A sum of squares for two coupled anharmonic coordinates

(a) A particle in two dimensions has H = −∇² + V with V = 2x⁴ + x²y²/4 + y⁴ (ħ²/2m = 1). E₀ is its lowest energy. Enclose E₀ between a sum of squares and a Gaussian.
(b) As in (a), with V = 2x⁴ + 9x²y² + y⁴.

Bounds are rounded outwards (lower ones down, upper ones up). Gaps and percentages come from the rounded numbers as printed.

(a) For any real vector field W, H = ΣAᵢ†Aᵢ + U with Aᵢ = ∂ᵢ + Wᵢ and U = V + div W − |W|². So E₀ ≥ min U.

W = (x, y) has div W = 2 and |W|² = x² + y², so
  U = 2x⁴ + x²y²/4 + y⁴ − x² − y² + 2
    = 2(x² + y²/16 − 1/4)² + (127/128)(y² − 60/127)² + 210/127
and E₀ ≥ 210/127 > 1.65.

Upper bound. Let ψ² be Gaussian with variances (α, β) and mean 0, so that its kinetic energy is 1/(4α) + 1/(4β). Here ⟨V⟩ = 6α² + αβ/4 + 3β². With α = 3/10 and β = 2/5, E₀ ≤ (5/6 + 5/8) + (27/50 + 3/100 + 12/25) = 301/120 < 2.51.

So 1.65 ≤ E₀ ≤ 2.51, a gap of 36% of the zero-point energy. Numerically (uncertified) E₀ ≈ 2.422. On the same scale the lower bound misses it by 32%, and the upper by 3.6%.

(b) W = (4x/3, 4y/3) has div W = 8/3 and |W|² = 16x²/9 + 16y²/9, so
  U = 2x⁴ + 9x²y² + y⁴ − 16x²/9 − 16y²/9 + 8/3
    = 2(x² + y²/2 − 4/9)² + (1/2)(y² − 8/9)² + 7x²y² + 152/81
and E₀ ≥ 152/81 > 1.87.

W = (3x/2, 5y/4) has div W = 11/4 and |W|² = 9x²/4 + 25y²/16, so
  U = 2x⁴ + 9x²y² + y⁴ − 9x²/4 − 25y²/16 + 11/4
    = 2(x² + 5y²/8 − 9/16)² + (7/32)(y² − 5/14)² + 13x²y²/2 + 117/56
and E₀ ≥ 117/56 > 2.08.

Upper bound. Here ⟨V⟩ = 6α² + 9αβ + 3β². With α = 1/4 and β = 1/4, E₀ ≤ (1 + 1) + (3/8 + 9/16 + 3/16) = 25/8 < 3.13.

So 2.08 ≤ E₀ ≤ 3.13, a gap of 35% of the zero-point energy. Numerically (uncertified) E₀ ≈ 3.043. On the same scale the lower bounds 1.87 and 2.08 miss it by 39% and 32%, and the upper by 2.9%.